A particle in a heptomino

· · A ·
B C D ·
E · F G

A to G are unit squares. Bound the lowest eigenvalue λ of the continuum −∇² in the lettered region, with ψ = 0 on its walls. How is the kinetic energy shared between the directions?

Bounds, including the ranges in percent, are rounded outwards (lower ones down, upper ones up). Gaps and those ranges come from the printed bounds.

Enlarging the region lowers λ, so the enclosing 4×3 box gives λ ≥ π²(1/16 + 1/9) ≥ 1.713. Rounding it into a disc of the same area 7 also lowers it (Faber–Krahn), so λ ≥ 2.4048²π/7 ≥ 2.595. Along a wall-to-wall chord of length ℓ, the kinetic energy is at least π²/ℓ² per unit probability. Summed over the axis-parallel chords through a point, 1/ℓ² is 1/9 + 1/9 = 2/9 in D; 1/9 + 1/4 = 13/36 in B and F; 1/9 + 1 = 10/9 in A and C; 1/4 + 1 = 5/4 in E and G. So λ ≥ 2π²/9 ≥ 2.193.

The inscribed 1×3 rectangle ADF gives λ ≤ 10π²/9 ≤ 10.97. A better trial state mixes the normalized ground states of four rectangles, each extended by zero: u₁ on ADF (1×3, level 10.97), u₂ on BCD (3×1, level 10.97), u₃ on BE (1×2, level 12.34) and u₄ on FG (2×1, level 12.34). Where they overlap, (∫uᵢuⱼ, ∫∇uᵢ·∇uⱼ) is (0.256, 0.563) for u₁u₂; (0.214, 0.767) for u₁u₄ and u₂u₃. These are rounded to the safe side, and ψ = 10u₁ + 10u₂ + 3u₃ + 3u₄ has ∫ψ² ≥ 294.88 and ∫|∇ψ|² ≤ 2620.76, so λ ≤ 8.888.

Hersch's method gives each shared edge its own number p, and adds p∫ψ² over that edge to the energy on one side and −p∫ψ² on the other, which changes nothing in total. Each square then separates into intervals with these Robin coefficients at their ends (∞ at walls), and λ is at least the lowest square's level. The table gives each interval's two coefficients and its ground state, with rounded constants and coordinates measured within the square, and adds up the exact levels, each rounded down.

square | x ends: ground state | y ends: ground state | level ≥
A | (∞, ∞): sin(πx) | (−1.9, ∞): sinh(1.80(1−y)) | 9.86 − 3.24 = 6.62
B | (∞, −0.4): sin(1.26x) | (1.9, ∞): sin(2.27(1−y)) | 1.59 + 5.14 = 6.73
C | (0.4, −1.7): cosh(1.76x + 0.23) | (∞, ∞): sin(πy) | −3.12 + 9.86 = 6.74
D | (1.7, ∞): sin(2.22(1−x)) | (0.4, 1.9): cos(1.28y − 0.30) | 4.94 + 1.63 = 6.57
E | (∞, ∞): sin(πx) | (∞, −1.9): sinh(1.80y) | 9.86 − 3.24 = 6.62
F | (∞, 1.9): sin(2.27x) | (∞, −0.4): sin(1.26y) | 5.14 + 1.59 = 6.73
G | (−1.9, ∞): sinh(1.80(1−x)) | (∞, ∞): sin(πy) | −3.24 + 9.86 = 6.62

Hence λ ≥ 6.57, set by D. Subdividing tightens this. Each row below uses the optimal p on its grid for the lower bound, and Rayleigh–Ritz with piecewise biquadratic functions for the upper one. Graded parts grow as 1:3:5:… from both ends.

parts per side | numbers p | functions | lower | upper | gap/upper | time
1 | 6 | 13 | 6.65 | 7.93 | 16% | 20 ms
2 equal | 40 | 81 | 6.99 | 7.80 | 10% | 20 ms
4 equal | 192 | 385 | 7.33 | 7.72 | 5.1% | 50 ms
8 equal | 832 | 1665 | 7.51 | 7.69 | 2.3% | 0.1 s
8 graded | 832 | 1665 | 7.592 | 7.675 | 1.1% | 0.1 s
16 graded | 3456 | 6913 | 7.647 | 7.672 | 0.33% | 0.7 s

The certificate's 6.57 closes 78% of the gap between Faber–Krahn's 2.595 and the upper bound 7.672.

Let T be the ground state's kinetic energy along the x axis. Multiplying that term by t is the same as dividing lengths along the axis by √t, and the new level is at most 7.672 + (t − 1)T.

t | lower | upper | hence
0.25 | 3.2016 | 3.2109 | T ≤ 5.97
0.64 | 5.820 | 5.848 | T ≤ 5.15
0.81 | 6.746 | 6.781 | T ≤ 4.88
1.21 | 8.438 | 8.483 | T ≥ 3.64
1.44 | 9.147 | 9.193 | T ≥ 3.35
4 | 13.268 | 13.301 | T ≥ 1.86

With 7.647 ≤ λ ≤ 7.672, T is 47% to 64% of λ along x (the best trial state has 55.8%).